Four electrons on a sphere around a monopole

Four electrons move on a continuous sphere of radius R = 0.5 bohr, pierced evenly by four flux quanta (all Landau levels, no Zeeman term). In units of R and ħ²/mR², and with kinetic momenta π, H = Σ½πᵢ² + ΣV over six pairs, with V = 0.5/r along the chord r. E is the lowest level with S = 2, L = 2.

Bounds are rounded outwards (lower ones down, upper ones up). Gaps come from the printed numbers.

Shells l = 2, 3, 4, 5, … have energies 1, 4, 8, 13, … This symmetry first occurs in the configuration (2)⁴, and has 1, 2, 5, 1, 4, 8, 2, … multiplets at kinetic energies 4, 7, 10, 11, 13, 14, 16, … So r ≤ 2 gives E ≥ 4 + 6 × 0.25 = 5.5.

In Legendre polynomials 1/r = ΣPₖ and r = 4/3 − (4/5)P₁ − (4/21)P₂ − (4/45)P₃ − (4/77)P₄ − … By exchange symmetry and angular momentum J, that state and the first of some other symmetries have these numbers of pairs.
pair | J | ⟨1/r⟩ = ⟨P₀⟩ + ⟨P₁⟩ + … | ⟨r⟩ | S = 2, L = 2 | S = 1, L = 2 | S = 0, L = 3 | S = 1, L = 4
(2)², antisymmetric | 1 | 1 − 5/9 + 1/7 + 0 − 1/189 = 110/189 | 520/297 | 9/5 | 9/5 | 3/2 | 11/10
(2)², antisymmetric | 3 | 1 + 0 − 8/49 − 5/196 − 1/1764 = 715/882 | 2210/1617 | 21/5 | 11/5 | 3/2 | 29/10
(2)², symmetric | 2 | 1 − 1/3 − 3/49 + 2/49 + 1/441 = 286/441 | 2600/1617 | 0 | 8/7 | 3/2 | 9/14
(2)², symmetric | 4 | 1 + 4/9 + 4/49 + 1/196 + 1/15876 ≈ 1.5312 | 0.96177 | 0 | 6/7 | 3/2 | 19/14
For S = 2, L = 2, first order is 4 + 0.5 × (1.0476 + 3.4048), so E ≤ 6.227. Bazley's V ≥ Π(ΠV⁻¹Π)⁻¹Π, with Π projecting on this configuration, puts 1/⟨r⟩ for ⟨1/r⟩, giving 4 + 0.5 × (1.0281 + 3.0730) ≈ 6.051. The untouched levels start at 7, so E ≥ 6.050.

Projecting V + c on all products under a kinetic cut leaves the others above cut − 6c. For example 1/(V + 4.1) ≈ 0.219 − 0.0191P₁ − 0.0157P₂ − 0.0133P₃ − … Against Rayleigh–Ritz there, relative to the Coulomb shift 2.21:
cut | multiplets | c | lower | upper | gap | time
10 | 3 | 0.6 | 6.173 | 6.221 | 2.2% | 20 ms
14 | 13 | 1.2 | 6.199 | 6.216 | 0.77% | 60 ms
19 | 38 | 2.1 | 6.2081 | 6.2141 | 0.27% | 0.15 s
24 | 77 | 2.9 | 6.2103 | 6.2137 | 0.15% | 0.40 s
31 | 165 | 4.1 | 6.2115 | 6.2136 | 0.095% | 2.5 s
At the last cut c = 0 would give 6.2058. Altogether 6.2115 ≤ E ≤ 6.2136. In the trial state's main configurations, the projected (and trial) state has weight 0.997 (0.997) in (2)⁴ and 0.002 (0.002) in (2)³(3), and its pairs average P₁ ≈ −0.178 (−0.178), P₂ ≈ −0.074 (−0.074) and P₃ ≈ −0.015 (−0.015).

The same method encloses those other symmetries' lowest levels.
symmetry | first in | first order | lowest level | against E
S = 1, L = 2 | (2)⁴ | 4 + 0.5 × (1.0476 + 1.7834 + 0.7412 + 1.3125) ≈ 6.442 | [6.346, 6.389] | 0.1324 to 0.1775 above
S = 0, L = 3 | (2)⁴ | 4 + 0.5 × (0.8730 + 1.2160 + 0.9728 + 2.2968) ≈ 6.679 | [6.527, 6.595] | 0.3134 to 0.3835 above
S = 1, L = 4 | (2)⁴ | 4 + 0.5 × (0.6402 + 2.3509 + 0.4169 + 2.0781) ≈ 6.743 | [6.595, 6.658] | 0.3814 to 0.4465 above